Be₄He¹⁷⁺ as a regular pentagon: a two-sided bound from Temple's inequality, with the next level bounded by Sturmians

An electron moves around these fixed nuclei, with positions (x, y, z) in bohr:
  1: charge 2 at (0.371, 0, 0)
  2: charge 4 at (0.16, 0.291, 0)
  3: charge 4 at (−0.183, 0.18, 0)
  4: charge 4 at (−0.183, −0.18, 0)
  5: charge 4 at (0.16, −0.291, 0)
E is the ground-state energy. In atomic units, without the constant repulsion between the nuclei, H = −∇²/2 + V, where V is the sum over the nuclei of −(charge)/(distance from the nucleus). Write Δ for ∇².
A variational calculation with many Gaussians gives E ≈ −44.502 (computed). It guides the search, but the proof does not rely on it. The task is to bound E from both sides, without a basis set. Proved bounds are rounded outwards at each step, and the window comes from the printed bounds.

Let E₁ be the next level among states that are even in y and z, as the lowest one is. On these states (H − E)(H − E₁) ≥ 0, as no level lies between. For a trial state with mean ⟨H⟩ < E₁ and variance σ² = ⟨H²⟩ − ⟨H⟩², that gives
  ⟨H⟩ − σ²/(E₁ − ⟨H⟩) ≤ E ≤ ⟨H⟩ (Temple's inequality).
E₁ may be replaced by a proved lower bound that is still above ⟨H⟩, but not by a variational estimate, which is too high. So first bound E₁ from below.

Let T = (k² − ∇²)/2. By the Birman–Schwinger principle, H has as many levels below −k²/2 as −kT⁻¹V has eigenvalues above k. For one nucleus of charge Z, that operator's eigenvalues are Z/n, and its eigenfunctions are the Sturmians of shell n, which are hydrogen-like orbitals that all have the exponent k. Keep the shells n ≤ N on each nucleus, and raise its other eigenvalues to Z/(N + 1). In the inner product ⟨f|T|g⟩, that gives
  −kT⁻¹V ≤ C + F,
where the number C is the sum of Z/(N + 1) over the nuclei, and F is the sum of Z(1/n − 1/(N + 1)) times the projection on each shell that is kept. F has finite rank, so its eigenvalues are those of a small matrix of the Sturmians' overlaps. These are polynomials times exponentials, such as (1 + kR) exp(−kR) for two 1s Sturmians a distance R apart. If C plus F's second largest eigenvalue on these states is at most k, then E₁ ≥ −k²/2. Each step tries one more shell on each group of nuclei, up to N = 3, and keeps the best if it gains enough. Here are the smallest such k, rounded up, as shells are added, where N is listed for the groups of nuclei {1}, {2, 5} and {3, 4}:
  N | size of the matrix | C | k | F's two largest eigenvalues | −k²/2, rounded down
  1, 1, 1 | 3 | 9.000 | 10.9 | 2.359, 1.898 | −59.5
  2, 1, 1 | 5 | 8.667 | 10.6 | 2.439, 1.932 | −56.2
  1, 2, 1 | 6 | 7.667 | 9.89 | 3.027, 2.213 | −49.0
  1, 1, 2 | 6 | 7.667 | 9.82 | 3.299, 2.153 | −48.3 (kept)
  2, 1, 2 | 8 | 7.333 | 9.59 | 3.391, 2.250 | −46.0
  1, 2, 2 | 9 | 6.333 | 8.99 | 3.994, 2.651 | −40.5 (kept)
  1, 1, 3 | 12 | 7.000 | 9.51 | 3.929, 2.500 | −45.3
  2, 2, 2 | 11 | 6.000 | 8.73 | 4.216, 2.725 | −38.2
  1, 3, 2 | 15 | 5.667 | 8.67 | 4.632, 3.001 | −37.6 (kept)
  1, 2, 3 | 15 | 5.667 | 8.72 | 4.686, 3.042 | −38.1
  2, 3, 2 | 17 | 5.333 | 8.44 | 4.887, 3.103 | −35.7 (kept)
  1, 3, 3 | 21 | 5.000 | 8.44 | 5.347, 3.432 | −35.7
  3, 3, 2 | 21 | 5.167 | 8.35 | 5.069, 3.179 | −34.9
  2, 3, 3 | 23 | 4.667 | 8.24 | 5.602, 3.563 | −34.0 (kept)
  3, 3, 3 | 27 | 4.500 | 8.15 | 5.791, 3.649 | −33.3 (kept)
At k = 8.15, the condition was verified in interval arithmetic, which proves E₁ ≥ −33.3.

Terms that are alike share a coefficient, and are written as sums:
  Σ is over all the nuclei
  Σ_A is over nucleus 1
  Σ_C is over nuclei 3 and 4
  Σ_K is over the pairs (1, 2) and (1, 5), 0.36 apart
  Σ_L is over the pairs (2, 3) and (5, 4), 0.36 apart
  Σ_M is over the pair (3, 4), 0.36 apart
Inside a sum, a is the electron's distance from the first nucleus and b from the second. So |∇a| = 1 and Δa = 2/a, and c = ∇a·∇b is the cosine of the angle between the directions to the two nuclei. Also r² = x² + y² + z².

Now take ψ = P, with P a combination of Slater-like functions, so that Hψ = VP − ΔP/2. The variance is the mean square of Hψ/ψ − ⟨H⟩, the deviation of the local energy. The tables of regions show where that is large, but do not steer the search. Each round scans a fixed list of functions, with exponents and constants sized from the variational calculation, skipping any that are nearly combinations of those in use. Of the candidates that do not raise ⟨H⟩ too far, it keeps the one that gives the least σ². The others shown are sampled afterwards, favouring a low σ² or ⟨H⟩ but leaving out near-ties with the one kept. These rounds are only computed, and the last state is then treated rigorously.

Using the computed E, draw an exponent at random near 0.9√(−2E), and round it. Start with equal orbitals on all the nuclei, P = Σ(exp(−8.9a)).
Then ⟨H⟩ ≈ −38.5 and σ² ≈ 1200. Temple's correction is about 1200/5.2 ≈ 230.

Round 1. The variance comes from these regions:
  region | probability | share of σ² | mean deviation there
  within 0.1 of nucleus 1 | 4% | 34% | 60
  within 0.1 of nucleus 2 or 5 | 8% | 27% | 36
  within 0.1 of nucleus 3 or 4 | 8% | 26% | 34
  elsewhere | 80% | 13% | −10
Some of the candidates have these Laplacians:
  f = Σ_A(exp(−30a)), Δf = Σ_A((900 − 60/a) exp(−30a)).
  f = Σ_L((b − a) exp(−8.9b)), Δf = Σ_L((−2/a + 2/b − 17.8(b − a)/b + 17.8(c − 1) + 79.21(b − a)) exp(−8.9b)).
  f = Σ_K((a − b) exp(−8.9a)), Δf = Σ_K((2/a − 17.8(a − b)/a − 2/b + 17.8(c − 1) + 79.21(a − b)) exp(−8.9a)).
  f = exp(−8.9√(0.2 + r²)), Δf = (79.21r²/(0.2 + r²) + 8.9r²/((0.2 + r²)√(0.2 + r²)) − 26.7/√(0.2 + r²)) exp(−8.9√(0.2 + r²)).
  f = Σ_K((a + b) exp(−4.45a − 4.45b)), Δf = Σ_K((2/a − 8.9(a + b)/a + 2/b − 8.9(a + b)/b − 17.8(1 + c) + 39.605(1 + c)(a + b)) exp(−4.45a − 4.45b)).
With the coefficients that minimize σ² for each of the 90 candidates, the results include:
  function | its coefficient | ⟨H⟩ | σ²
  Σ_A(exp(−30a)) | −0.34 | −38.99 | 948
  Σ_L((b − a) exp(−8.9b)) | 1.5 | −38.51 | 1030
  Σ_K((a − b) exp(−8.9a)) | 0.96 | −40.13 | 887
  exp(−8.9√(0.2 + r²)) | 120 | −43.90 | 45.3
  Σ_K((a + b) exp(−4.45a − 4.45b)) | 36 | −38.64 | 87.4
Keep exp(−8.9√(0.2 + r²)). Rounded, P = Σ(exp(−8.9a)) + 120 exp(−8.9√(0.2 + r²)).
Then ⟨H⟩ ≈ −43.9 and σ² ≈ 45. Temple's correction is about 45/11 ≈ 4.1.

Round 2. The variance comes from these regions:
  region | probability | share of σ² | mean deviation there
  within 0.1 of nucleus 1 | 1% | 34% | 21
  within 0.1 of nucleus 2 or 5 | 3% | 6% | −8
  within 0.1 of nucleus 3 or 4 | 4% | 16% | −12
  in between | 91% | 44% | 0.5
  over 0.5 from every nucleus | 1% | under 0.5% | 3.1
Some of the candidates have these Laplacians:
  f = Σ_K((a − b)² exp(−4.45a − 4.45b)), Δf = Σ_K((4(a − b)/a − 8.9(a − b)²/a − 4(a − b)/b − 8.9(a − b)²/b + 4(1 − c) + 39.605(1 + c)(a − b)²) exp(−4.45a − 4.45b)).
  f = Σ_A(exp(−8.9a)/(1 + a)), Δf = Σ_A((−17.8/(a(1 + a)) + 79.21/(1 + a) − 2/(a(1 + a)²) + 17.8/(1 + a)² + 2/(1 + a)³) exp(−8.9a)).
  f = Σ_C(a² exp(−8.9a)), Δf = Σ_C((6 − 53.4a + 79.21a²) exp(−8.9a)).
  f = Σ_K((a² − b²) exp(−15a)), Δf = Σ_K((−90a + 30b²/a + 225a² − 225b² + 60bc) exp(−15a)).
  f = Σ_K((a + b)² exp(−4.45a − 4.45b)), Δf = Σ_K((4(a + b)/a − 8.9(a + b)²/a + 4(a + b)/b − 8.9(a + b)²/b + 4(1 + c) − 35.6(1 + c)(a + b) + 39.605(1 + c)(a + b)²) exp(−4.45a − 4.45b)).
  f = Σ_L(b² exp(−8.9a)), Δf = Σ_L((6 − 17.8b²/a + 79.21b² − 35.6bc) exp(−8.9a)).
With the coefficients that minimize σ² for each of the 89 candidates, the results include:
  function | its coefficient | ⟨H⟩ | σ²
  Σ_K((a − b)² exp(−4.45a − 4.45b)) | −12 | −44.12 | 23.2
  Σ_A(exp(−8.9a)/(1 + a)) | −0.69 | −44.15 | 24.9
  Σ_C(a² exp(−8.9a)) | −8.4 | −43.85 | 43.9
  Σ_K((a² − b²) exp(−15a)) | 2.0 | −44.11 | 24.9
  Σ_K((a + b)² exp(−4.45a − 4.45b)) | 3.8 | −43.74 | 41.9
  Σ_L(b² exp(−8.9a)) | 1.1 | −43.90 | 44.6
Keep Σ_K((a − b)² exp(−4.45a − 4.45b)). Rounded, P = Σ(exp(−8.9a)) + 70 exp(−8.9√(0.2 + r²)) − 12 Σ_K((a − b)² exp(−4.45a − 4.45b)).
Then ⟨H⟩ ≈ −44.1 and σ² ≈ 23. Temple's correction is about 23/11 ≈ 2.1.

Round 3. The variance comes from these regions:
  region | probability | share of σ² | mean deviation there
  within 0.1 of nucleus 1 | 1% | 2% | 1
  within 0.1 of nucleus 2 or 5 | 3% | 12% | −8
  within 0.1 of nucleus 3 or 4 | 5% | 21% | −2
  in between | 90% | 64% | 0.3
  over 0.5 from every nucleus | 1% | 1% | 2.8
Some of the candidates have these Laplacians:
  f = Σ_A(exp(−8.9a)), Δf = Σ_A((79.21 − 17.8/a) exp(−8.9a)).
  f = exp(−8.9√(0.05 + r²)), Δf = (79.21r²/(0.05 + r²) + 8.9r²/((0.05 + r²)√(0.05 + r²)) − 26.7/√(0.05 + r²)) exp(−8.9√(0.05 + r²)).
  f = Σ_L(ab exp(−7.5a − 7.5b)), Δf = Σ_L((2a/b + 2b/a − 15a(2 + c) − 15b(2 + c) + 2c + 112.5ab(1 + c)) exp(−7.5a − 7.5b)).
  f = Σ_C(exp(−8.9a)), Δf = Σ_C((79.21 − 17.8/a) exp(−8.9a)).
  f = Σ_C(a exp(−15a)), Δf = Σ_C((2/a − 60 + 225a) exp(−15a)).
With the coefficients that minimize σ² for each of the 88 candidates, the results include:
  function | its coefficient | ⟨H⟩ | σ²
  Σ_A(exp(−8.9a)) | −0.27 | −44.17 | 21.9
  exp(−8.9√(0.05 + r²)) | −2.3 | −44.12 | 21.6
  Σ_L(ab exp(−7.5a − 7.5b)) | 76 | −44.37 | 14.1
  Σ_C(exp(−8.9a)) | −0.23 | −44.11 | 22.1
  Σ_C(a exp(−15a)) | 2.7 | −44.24 | 16.6
Keep Σ_L(ab exp(−7.5a − 7.5b)). Rounded, P = Σ(exp(−8.9a)) + 40 exp(−8.9√(0.2 + r²)) − 12 Σ_K((a − b)² exp(−4.45a − 4.45b)) + 80 Σ_L(ab exp(−7.5a − 7.5b)).
Then ⟨H⟩ ≈ −44.4 and σ² ≈ 14. Temple's correction is about 14/11 ≈ 1.3.

Round 4. The variance comes from these regions:
  region | probability | share of σ² | mean deviation there
  within 0.1 of nucleus 1 | 1% | 12% | 5
  within 0.1 of nucleus 2 or 5 | 3% | 27% | −8
  within 0.1 of nucleus 3 or 4 | 6% | 25% | within ±0.5
  in between | 89% | 36% | 0.2
  over 0.5 from every nucleus | 1% | under 0.5% | 0.3
Some of the candidates have these Laplacians:
  f = x exp(−8.9√(0.05 + r²))/(0.05 + r²), Δf = (−44.5x/((0.05 + r²)√(0.05 + r²)) − 10x/(0.05 + r²)² + 79.21r²x/(0.05 + r²)² + 44.5r²x/((0.05 + r²)²√(0.05 + r²)) + 8r²x/(0.05 + r²)³) exp(−8.9√(0.05 + r²)).
  f = Σ_L(exp(−8.9a − 4.45b)), Δf = Σ_L((−17.8/a − 8.9/b + 19.8025(5 + 4c)) exp(−8.9a − 4.45b)).
  f = Σ_K(exp(−4.45a − 4.45b)), Δf = Σ_K((−8.9/a − 8.9/b + 39.605(1 + c)) exp(−4.45a − 4.45b)).
  f = Σ_C(exp(−30a)), Δf = Σ_C((900 − 60/a) exp(−30a)).
With the coefficients that minimize σ² for each of the 87 candidates, the results include:
  function | its coefficient | ⟨H⟩ | σ²
  Σ_K((a − b) exp(−8.9a)) | 0.60 | −44.42 | 8.21
  x exp(−8.9√(0.05 + r²))/(0.05 + r²) | −0.33 | −44.40 | 12.5
  Σ_L(exp(−8.9a − 4.45b)) | 1.4 | −44.41 | 6.80
  Σ_K(exp(−4.45a − 4.45b)) | −0.24 | −44.40 | 13.9
  Σ_C(exp(−30a)) | −0.075 | −44.39 | 11.3
  Σ_A(exp(−8.9a)/(1 + a)) | −0.45 | −44.43 | 8.49
Keep Σ_L(exp(−8.9a − 4.45b)). Rounded, P = Σ(exp(−8.9a)) + 44 exp(−8.9√(0.2 + r²)) − 13 Σ_K((a − b)² exp(−4.45a − 4.45b)) + 100 Σ_L(ab exp(−7.5a − 7.5b)) + 1.4 Σ_L(exp(−8.9a − 4.45b)).
Then ⟨H⟩ ≈ −44.41 and σ² ≈ 6.9. Temple's correction is about 6.9/11 ≈ 0.63.

Round 5. The variance comes from these regions:
  region | probability | share of σ² | mean deviation there
  within 0.1 of nucleus 1 | 1% | 5% | −1
  within 0.1 of nucleus 2 or 5 | 4% | 6% | −1.4
  within 0.1 of nucleus 3 or 4 | 5% | 24% | −3
  in between | 89% | 65% | 0.2
  over 0.5 from every nucleus | 1% | under 0.5% | −0.1
Some of the candidates have these Laplacians:
  f = Σ_M(ab exp(−7.5a − 7.5b)), Δf = Σ_M((2a/b + 2b/a − 15a(2 + c) − 15b(2 + c) + 2c + 112.5ab(1 + c)) exp(−7.5a − 7.5b)).
  f = x² exp(−8.9√(0.2 + r²))/(0.2 + r²), Δf = (2/(0.2 + r²) − 62.3x²/((0.2 + r²)√(0.2 + r²)) − 14x²/(0.2 + r²)² + 79.21r²x²/(0.2 + r²)² + 44.5r²x²/((0.2 + r²)²√(0.2 + r²)) + 8r²x²/(0.2 + r²)³) exp(−8.9√(0.2 + r²)).
  f = Σ_M(exp(−4.45a − 4.45b)), Δf = Σ_M((−8.9/a − 8.9/b + 39.605(1 + c)) exp(−4.45a − 4.45b)).
  f = Σ_L((a − b) exp(−8.9a)), Δf = Σ_L((2/a − 17.8(a − b)/a − 2/b + 17.8(c − 1) + 79.21(a − b)) exp(−8.9a)).
  f = Σ_L(exp(−15a − 15b)), Δf = Σ_L((−30/a − 30/b + 450 + 450c) exp(−15a − 15b)).
With the coefficients that minimize σ² for each of the 86 candidates, the results include:
  function | its coefficient | ⟨H⟩ | σ²
  Σ_M(ab exp(−7.5a − 7.5b)) | 43 | −44.460 | 5.49
  x² exp(−8.9√(0.2 + r²))/(0.2 + r²) | 27 | −44.426 | 5.59
  Σ_M(exp(−4.45a − 4.45b)) | 2.0 | −44.470 | 3.22
  Σ_L((a − b) exp(−8.9a)) | no gain (meaning under about 1%)
  Σ_L(exp(−15a − 15b)) | no gain
Keep Σ_M(exp(−4.45a − 4.45b)). Rounded, P = Σ(exp(−8.9a)) + 45 exp(−8.9√(0.2 + r²)) − 13 Σ_K((a − b)² exp(−4.45a − 4.45b)) + 110 Σ_L(ab exp(−7.5a − 7.5b)) + 1.8 Σ_L(exp(−8.9a − 4.45b)) + 2 Σ_M(exp(−4.45a − 4.45b)).
Then ⟨H⟩ ≈ −44.47 and σ² ≈ 3.3. Temple's correction is about 3.3/11 ≈ 0.30.
One more round still finds a gain, but only five rounds were planned, so stop here.

For the last state kept, integration with interval arithmetic on boxes, with separate bounds at the nuclei and far away, gives −44.490 ≤ ⟨H⟩ ≤ −44.450 and σ² ≤ 3.31. Temple's correction is at most 3.31/11.1 ≤ 0.299, which proves −44.789 ≤ E ≤ −44.450, a window of 0.34.